Is there a bond in the 12nσ state of LiH³⁺?

An electron in ℝ³ has H = −½Δ − 3/r_A − 1/r_B in atomic units, with A and B fixed R apart. In ξ = (r_A+r_B)/R and η = (r_B−r_A)/R, the level that becomes 12n in the united atom, 12nσ, has axial angular momentum m = 0, one node in ξ and 10 nodes in η. With its energy E(R), does W = E + 3/R have a well, or dip under its limit at infinite R?

Bounds are rounded outwards (lower ones down, upper ones up), with the well's depth rounded down and distances after "good to" up. The percentage comes from the printed numbers.

The levels 2sσ, 3pσ, … differ only in η nodes and never cross. At large R the first 10 go to A's n = 2 to 9 and B's n = 2 to 3, so 12nσ ends at −9/200 on A, with n = 10 and parabolic numbers n₁ = 1, n₂ = 8. There W ≈ −0.04500 + 2/R − 35/R² − 3250/(3R³) (uncertified), which repels at long range through the charges 1 and 2 of the fragments.

With E = −2p²/R², 2r_Ar_B(H−E) is the sum of X = −∂(ξ²−1)∂ + p²(ξ²−1) − 4Rξ on ξ > 1 and Y = −∂(1−η²)∂ + p²(1−η²) − 2Rη on |η| < 1. X's second eigenvalue α and Y's eleventh β grow with p and cancel at the level, so 12nσ lies above a trial energy exactly when α + β > 0 there. On Laguerre and Legendre series, X and Y are diagonal plus a sum of squares. Dropping the squares beyond a cut gives exact floors under α and β, and zeroing the coefficients beyond it gives ceilings.
An uncertified scan of the curve suggests three distances, and their energies the trial value W = −0.034, where p² = 1.5R + 0.017R²:
R = 60, p² ≈ 151.20: α ≥ −195 and β ≥ 203, so α + β ≥ 8.
R = 80, p² ≈ 228.80: α ≤ −260 and β ≤ 259, so α + β ≤ −1.
R = 100, p² ≈ 320.00: α ≥ −326 and β ≥ 327, so α + β ≥ 1.
So W is under −0.034 at 80 but above it at 60 and 100, and has a minimum between. Shorter cuts at N Laguerre and L Legendre terms show how many that takes:
N | L | W(60) ≥ | W(80) ≤ | W(100) ≥ | well? | time
3 | 14 | −0.0594 | −0.0252 | −0.1320 | undecided | 10 ms
3 | 16 | −0.0497 | −0.0294 | −0.1071 | undecided | 10 ms
3 | 18 | −0.0376 | −0.0323 | −0.0689 | undecided | 10 ms
4 | 20 | −0.0296 | −0.0341 | −0.0529 | undecided | 10 ms
4 | 23 | −0.0292 | −0.0346 | −0.0336 | yes | 10 ms
5 | 26 | −0.0288 | −0.0346 | −0.0335 | yes | 20 ms

Closer triples narrow it. W(80) is at least 7.8×10⁻⁵ under W(78) and 1.3×10⁻⁵ under W(82). W(80.6) is at least 6.9×10⁻⁷ under W(80.4) and 1.7×10⁻⁷ under W(80.8). W(80.66) is at least 4.1×10⁻⁹ under W(80.64) and 4.4×10⁻⁹ under W(80.68). So a minimum lies within 0.02 of 80.66, where W ≤ −0.03466.

Here are more enclosures along 12nσ. The kinetic energy T, and W's slope, which the virial theorem gives as −(W+T)/R from unrounded values, are uncertified.
R | E | W + 9/200 | T | slope
48 | [−0.0788, −0.0787] | [0.0287, 0.0288] | 0.0903 | −0.0015
65 | [−0.0776, −0.0775] | [0.0135, 0.0137] | 0.0598 | −0.00044
80 | [−0.0722, −0.0721] | [0.0103, 0.0104] | 0.0358 | −1.5×10⁻⁵
100 | [−0.0635, −0.0634] | [0.0115, 0.0116] | 0.0275 | 5.9×10⁻⁵
129 | [−0.0557, −0.0556] | [0.0125, 0.0127] | 0.0299 | 2.0×10⁻⁵
200 | [−0.0511, −0.0510] | [0.0089, 0.0090] | 0.0437 | −3.9×10⁻⁵

To cover the gaps between these points, note that the product RE falls as R grows, with slope −T. So a floor under E at R keeps W ≥ −0.0365 inwards as far as (RE + 3)/(−0.0365):
E(129) ≥ −0.0557 gives RW ≥ −4.1853, good to 115.
E(115) ≥ −0.0589 gives RW ≥ −3.7735, good to 104.
E(104) ≥ −0.0621 gives RW ≥ −3.4584, good to 94.8.
E(94.8) ≥ −0.0655 gives RW ≥ −3.2094, good to 88.
E(88) ≥ −0.0684 gives RW ≥ −3.0192, good to 82.8.
E(82.8) ≥ −0.0709 gives RW ≥ −2.87052, good to 78.7.
E(78.7) ≥ −0.0728 gives RW ≥ −2.72936, good to 74.8.
E(74.8) ≥ −0.0744 gives RW ≥ −2.56512, good to 70.3.
E(70.3) ≥ −0.076 gives RW ≥ −2.3428, good to 64.2.
E(64.2) ≥ −0.0779 gives RW ≥ −2.00118, good to 54.9.
E(54.9) ≥ −0.0794 gives RW ≥ −1.35906, good to 38.
E(38) ≥ −0.0732 gives RW ≥ 0.2184, good to 0.
That is 12 steps. W ≥ −0.035 takes 28 steps (0.4 s). W ≥ −0.03472 takes 63 steps (0.9 s).

So the least W for R ≤ 129 is in [−0.03472, −0.03466], a gap of 2.7% of the depth 0.00225 that comes next. Leaving the well outwards costs at least 0.00225 hartree, as W(129) ≥ −0.03241. Its bottom is at least 0.010 above −9/200, so this well is only metastable.